Building the Kantorovich potential of seven electrons on 13 sites of a square lattice

A finite lattice model has seven electrons, at most one per site. The sites are A (2,0), B (1,1), C (2,1), D (3,1), E (0,2), F (1,2), G (2,2), H (3,2), J (4,2), K (5,2), L (0,3), M (1,3), P (5,3):

      A
    B C D
  E F G H J K
  L M       P

The gate-screened pair energy 200(1/r − 1/√(r² + 36)) is rounded to w = 167, 109, 68, 58, 41, 37, 34, 27, 22, 21, 20, 18, 14, 14 at squared distances r² = 1, 2, 4, 5, 8, 9, 10, 13, 16, 17, 18, 20, 25, 26. The mean occupations are ρ = A 0.25, B 0.8, C 0.35, D 0.25, E 0.5, F 0.85, G 0.55, H 0.2, J 0.5, K 0.85, L 0.35, M 0.8, P 0.75. A plan is a mixture of configurations (lists of occupied sites) with these means, and V is the least mean repulsion of any plan. No quantum state with these occupations has less.

The pair energies are
    B   C   D   E   F   G   H   J   K   L   M   P
A 109 167 109  41  58  68  58  41  27  27  34  20
B     167  68 109 167 109  58  34  21  58  68  18
C         167  58 109 167 109  58  34  41  58  27
D              34  58 109 167 109  58  27  41  41
E                 167  68  37  22  14 167 109  14
F                     167  68  37  22 109 167  21
G                         167  68  37  58 109  34
H                             167  68  34  58  58
J                                 167  21  34 109
K                                      14  21 167
L                                         167  14
M                                              22

Given any potential u on the sites, call a configuration's repulsion minus its sum of u its net energy. If c is the lowest of the 1716 net energies, averaging gives V ≥ c + Σ u_i ρ_i. Start from the Fermi–Amaldi potential, 6/7 of Σ_{j≠i} w_ij ρ_j, rounded: u = A 332, B 423, C 507, D 408, E 422, F 527, G 512, H 473, J 391, K 291, L 391, M 404, P 268. The lowest is ACFHKLP, with c = 1252 − 332 − 507 − 527 − 473 − 291 − 391 − 268 = −1537, so V ≥ −1537 + 2839.9 = 1302.9.

If every lowest configuration has at most k electrons in a set S, but ρ(S) > k, raising u on S by δ gains δ(ρ(S) − k), until a fuller configuration ties. Each step scans many sets for an S with a large gain. It lists the configurations that are lowest, then one that ties with them soonest and its present net energy.
1. S = BCDFGKM has ρ = 4.45 but gets 3 from ACFHKLP. BDEGJMP has 4 there, at 1329 − 423 − 408 − 422 − 512 − 391 − 404 − 268 = −1499, so δ = 38. Now u = (332, 461, 545, 446, 422, 565, 550, 473, 391, 329, 391, 442, 268), c = −1651, V ≥ 1358.
2. S = BFJKMP has ρ = 4.55 but gets at most 4 from ACFHKLP, BDEGJMP. BCFHKMP has 5 there, at 1508 − 461 − 545 − 565 − 473 − 329 − 442 − 268 = −1575, so δ = 76. Now u = (332, 537, 545, 446, 422, 641, 550, 473, 467, 405, 391, 518, 344), c = −1955, V ≥ 1399.8.
3. S = AFGJK has ρ = 3 but gets 2 from BCFHKMP, BDEGJMP. ABFHKMP has 3 there, at 1310 − 332 − 537 − 641 − 473 − 405 − 518 − 344 = −1940, so δ = 15. Now u = (347, 537, 545, 446, 422, 656, 565, 473, 482, 420, 391, 518, 344), c = −1985, V ≥ 1414.8.
4. S = BEFGHJKLMP has ρ = 6.15 but gets 6 from ABFHKMP, BCFHKMP, BDEGJMP, BDFGJLP. BFGJKLP has 7 there, at 1452 − 537 − 656 − 565 − 482 − 420 − 391 − 344 = −1943, so δ = 42. Now u = (347, 579, 545, 446, 464, 698, 607, 515, 524, 462, 433, 560, 386), c = −2237, V ≥ 1421.1.
5. S = EF has ρ = 1.35 but gets 1 from ABFHKMP, BCFHKMP, BDEGJMP, BDFGJLP, BFGJKLP. CEFHKMP has 2 there, at 1408 − 545 − 464 − 698 − 515 − 462 − 560 − 386 = −2222, so δ = 15. Now u = (347, 579, 545, 446, 479, 713, 607, 515, 524, 462, 433, 560, 386), c = −2252, V ≥ 1426.35.
6. S = FGM has ρ = 2.2 but gets 2 from ABFHKMP, BCFHKMP, BDEGJMP, BDFGJLP, BFGJKLP, CEFHKMP. BFGJKMP has 3 there, at 1599 − 579 − 713 − 607 − 524 − 462 − 560 − 386 = −2232, so δ = 20. Now u = (347, 579, 545, 446, 479, 733, 627, 515, 524, 462, 433, 580, 386), c = −2292, V ≥ 1430.35.
7. S = ABCEFGKLMP has ρ = 6.05 but gets at most 6 from ABFHKMP, BCFHKMP, BDEGJMP, BDFGJLP, BFGJKLP, BFGJKMP, CEFHKMP. ABFGKMP has 7 there, at 1466 − 347 − 579 − 733 − 627 − 462 − 580 − 386 = −2248, so δ = 44. Now u = (391, 623, 589, 446, 523, 777, 671, 515, 524, 506, 477, 624, 430), c = −2556, V ≥ 1432.55.
8. S = ABCDEFJLMP has ρ = 5.4 but gets 5 from ABFGKMP, ABFHKMP, BCFHKMP, BFGJKLP, BFGJKMP, CEFHKMP. BCFJLMP has 7 there, at 1506 − 623 − 589 − 777 − 524 − 477 − 624 − 430 = −2538, so δ = 18/2 = 9. Now u = (400, 632, 598, 455, 532, 786, 671, 515, 533, 506, 486, 633, 439), c = −2601, V ≥ 1436.15.
9. S = BEF has ρ = 2.15 but gets 2 from ABFGKMP, ABFHKMP, BCFHKMP, BCFJLMP, BFGJKLP, BFGJKMP, CEFHKMP. BEFHKMP has 3 there, at 1454 − 632 − 532 − 786 − 515 − 506 − 633 − 439 = −2589, so δ = 12. Now u = (400, 644, 598, 455, 544, 798, 671, 515, 533, 506, 486, 633, 439), c = −2625, V ≥ 1437.95.
10. S = DEFJ has ρ = 2.1 but gets at most 2 from ABFGKMP, ABFHKMP, BCFHKMP, BCFJLMP, BEFHKMP, BFGJKLP, BFGJKMP, CEFHKMP. BCEFJMP has 3 there, at 1575 − 644 − 598 − 544 − 798 − 533 − 633 − 439 = −2614, so δ = 11. Now u = (400, 644, 598, 466, 555, 809, 671, 515, 544, 506, 486, 633, 439), c = −2647, V ≥ 1439.05.
11. S = ADEFGKLM has ρ = 4.4 but gets at most 4 from BCEFJMP, BCFJLMP, BEFHKMP, BFGJKLP, BFGJKMP, CEFHKMP, CEFJKMP. BDEFKMP has 5 there, at 1407 − 644 − 466 − 555 − 809 − 506 − 633 − 439 = −2645, so δ = 2. Now u = (402, 644, 598, 468, 557, 811, 673, 515, 544, 508, 488, 635, 439), c = −2655, V ≥ 1439.85.
12. S = ACDGLM has ρ = 2.55 but gets at most 2 from BDEFKMP, BEFGJKM, BEFHKMP, BFGJKLP, BFGJKMP, CEFHKMP, CEFJKMP. ABEGJMP has 3 there, at 1240 − 402 − 644 − 557 − 673 − 544 − 635 − 439 = −2654, so δ = 1. Now u = (403, 644, 599, 469, 557, 811, 674, 515, 544, 508, 489, 636, 439), c = −2657, V ≥ 1440.4.
13. S = ABCEFGKLMP has ρ = 6.05 but gets 6 from ABEGJMP, ABFGJLP, ABFGJMP, BCFJKLM, BDEFKMP, BDFGKLP, BEFGJKM, BFGJKLP, BFGJKMP, CEFHKMP, CEFJKMP. ABFGKMP has 7 there, at 1466 − 403 − 644 − 811 − 674 − 508 − 636 − 439 = −2649, so δ = 8. Now u = (411, 652, 607, 469, 565, 819, 682, 515, 544, 516, 497, 644, 447), c = −2705, V ≥ 1440.8.
14. S = ADHJK has ρ = 2.05 but gets 2 from ABEGJMP, ABFGJLP, ABFGJMP, ABFGKMP, BCFJKLM, BDEFKMP, BDFGKLP, BEFGJKM, BFGJKLP, BFGJKMP, CEFHKMP, CEFJKMP. ABEGJKM has 3 there, at 1310 − 411 − 652 − 565 − 682 − 544 − 516 − 644 = −2704, so δ = 1. Now u = (412, 652, 607, 470, 565, 819, 682, 516, 545, 517, 497, 644, 447), c = −2707, V ≥ 1440.85.

The lowest configurations can now be mixed into ρ, and such a plan attains the bound:
probability | configuration | repulsion | sum of u
0.2 | CEFHKMP | 1408 | 4115
0.15 | BCFJKLM | 1574 | 4281
0.15 | BDFGKLP | 1377 | 4084
0.1 | ABEGJMP | 1240 | 3947
0.1 | BDEFKMP | 1407 | 4114
0.1 | BFGJKMP | 1599 | 4306
0.05 | ABEGJKM | 1310 | 4017
0.05 | ABFGJLP | 1347 | 4054
0.05 | ABFGKMP | 1466 | 4173
0.05 | BEFGJKM | 1717 | 4424
Hence V = 0.2·1408 + 0.15·1574 + 0.15·1377 + 0.1·1240 + 0.1·1407 + 0.1·1599 + 0.05·1310 + 0.05·1347 + 0.05·1466 + 0.05·1717 = 1440.85, which is 216.08 below the mean field, Σ_{i<j} w_ij ρ_i ρ_j ≈ 1656.93. Relative to that 216.08, the gap was 64% initially, 12% after step 3, 3.8% after step 7, 0.46% after step 11 and 0.023% after step 13.

An error in the potential leaves the bound valid, at this price:
change | a lowest configuration | change in c | change in Σ u_i ρ_i | loss
u_F + 5 | ABFGJLP | −5 | 4.25 | 0.75
u_F − 5 | ABEGJKM | 0 | −4.25 | 4.25
u_M + 5 | ABEGJKM | −5 | 4 | 1
u_M − 5 | ABFGJLP | 0 | −4 | 4
u_E + 5 | ABEGJKM | −5 | 2.5 | 2.5
u_E − 5 | ABFGJLP | 0 | −2.5 | 2.5
u_L + 5 | ABFGJLP | −5 | 1.75 | 3.25
u_L − 5 | ABEGJKM | 0 | −1.75 | 1.75